Five spin-polarized electrons in a two-dimensional parabolic dot

N = 5 spin-polarized electrons have H = Σ½(pᵢ² + rᵢ²) + ΣV(rᵢⱼ) on ℝ², in oscillator units, with V = 10/r for each of ten pair distances r. The ratio of the oscillator length to the effective Bohr radius is thus 10. E is the ground-state energy.

Bounds are rounded outwards (lower ones down, upper ones up), and the constants in the Onsager bound in the safe direction. Gaps come from the printed numbers.

Filling shells gives 1 × 1 + 2 × 2 + 2 × 3 = 11 for V = 0, of which 10 is internal. Keeping fractions x of the internal kinetic energy and y of the trap leaves 10√(xy).

Tangent: convexity in r² gives 1/r ≥ 3/(2 × 3.85) − r²/(2 × 3.85³). Over 10 pairs that uses 5 × 10/3.85³ = 0.876169 of the trap, so E ≥ 1 + 10√0.123831 + 150/3.85, at least 43.48.

Pairs: give them 0.9 of the kinetic energy and 0.99 of the trap, as 1.8p²/5 + 0.99r²/10 + 10/r each. Its levels are certified to be at least 4.4107 in odd states. So E ≥ 1 + 10√(0.1 × 0.01) + 10 × 4.4107 ≥ 45.42. Giving them everything, as Hall and Post do, yields 45.46, which is better.

Onsager: centre a countercharge 5 on the centre of mass, ρ = 0, with surface density ∝ √(5.2² − ρ²). In the plane its potential is at least 3.75π(1 − ρ²/54.08)/5.2, and its self-energy is 7.5π/5.2. Spreading each electron on a sphere of radius 5.2/√15 costs at most √15/5.2. As field energy is positive, ΣV + 0.837860 × ½Σρᵢ² ≥ 10 × (6.7967 − 3.7241) up to rounding, so E ≥ 1 + 10√0.162140 + 30.7260, at least 35.75.

From above, average the C(3, 2) determinants of least quanta at internal frequency Ω. By relative quanta q, with 1/r in units of √(πΩ/2):
q | pairs | ⟨1/r⟩ | product
1 | 15/2 | 1/2 | 3.7500
3 | 5/2 | 3/8 | 0.9375
The sum is 4.6875, so the energy is 1 + 5(Ω + 1/Ω) + 58.7491√Ω, and Ω = 0.29 gives E ≤ 51.33.

Relative to the shift 51.33 − 11, the gaps are 19% for the tangent, 15% for pairs and 39% for Onsager, so 45.46 ≤ E ≤ 51.33.

For other N:
N | free | tangent point | tangent bound | radius | Onsager | Ω | upper
2 | 3 | 2.95 | 7.02 | 4.9 | 4.09 | 0.41 | 7.87
4 | 8 | 3.6 | 28.64 | 4.95 | 22.00 | 0.31 | 33.44
6 | 14 | 4.05 | 60.60 | 5.45 | 52.30 | 0.27 | 72.01
10 | 30 | 4.75 | 150.60 | 6.35 | 145.56 | 0.23 | 184.08